Where the heavier nuclei go in LiH₄⁶⁺ as a piece of the simple cubic lattice

Sites 1–5 are fixed at (0,0,1), (0,1,1), (1,1,1), (2,1,0) and (2,1,1), in units of 0.9. Arrangement I has Li on 1; II has Li on 2; III has Li on 3. The other sites hold protons. An electron in ℝ³ has H = −½Δ − Σ Zᵢ/rᵢ in atomic units, Zᵢ being the 5 charges and rᵢ its distances to them. How do I, II and III rank by the ground energy E, and by E + U with the nuclear repulsion U?

Bounds are rounded outwards (lower ones down, upper ones up). Differences and the percentage come from the printed bounds.

First, each one's point group, its repulsion, and the upper bound from an atomic orbital exp(−Zᵢrᵢ) on the best site:
I (C₁): U = 6/0.9 + 4/√1.62 + 1/1.8 + 4/√4.05 + 3/√4.86 is in [13.7133, 13.7134]. Site 1 feels the potential 1/0.9 + 1/1.27 + 1/2.01 + 1/2.20 ≈ 2.85, and gives E ≤ −7.32.
II (C₁): U = 8/0.9 + 2/√1.62 + 3/1.8 + 4/√4.05 + 1/√4.86 is in [14.5681, 14.5682]. Site 2 feels the potential 2/0.9 + 1/1.8 + 1/2.01 ≈ 3.28, and gives E ≤ −7.73.
III (C₂): U = 8/0.9 + 6/√1.62 + 1/1.8 + 2/√4.05 + 1/√4.86 is in [15.6059, 15.6060]. Site 3 feels the potential 2/0.9 + 2/1.27 ≈ 3.80, and gives E ≤ −8.25.

By Lieb's monotonicity theorem, E can't fall if none of the 10 distances shrinks. No matching of equal nuclei does that for any two of I, II and III.

Write E = −k²/2. Relative to −½Δ + k²/2, each k/rᵢ has the eigenvalue 1/n on the nth shell of Sturmians (hydrogen orbitals with exponent k) about its site. Raising these to 1/(N+1) past shell N can only strengthen the attraction, and dropping them only weaken it, so finite matrices enclose E (Birman–Schwinger). The table has these enclosures, and how many of the 3 pairs they order.
N | I | II | III | by E | by E+U | time
2 | [−9.54, −5.59] | [−9.65, −5.95] | [−9.68, −6.17] | 0 | 0 | 0.1 s
4 | [−7.97, −6.67] | [−8.27, −7.15] | [−8.55, −7.85] | 0 | 1 | 0.1 s
6 | [−7.64, −7.16] | [−8.00, −7.61] | [−8.39, −8.15] | 2 | 3 | 0.5 s
9 | [−7.52, −7.34] | [−7.91, −7.76] | [−8.332, −8.248] | 3 | 3 | 6.5 s

With the best bounds above, the differences in E are II − III in [0.34, 0.58] and I − II in [0.24, 0.57]. So III < II < I. The widest enclosure is 25% of the least difference between III and I, 0.73. The differences in E + U are II − I in [0.28, 0.62] and III − II in [0.46, 0.70]. So I < II < III.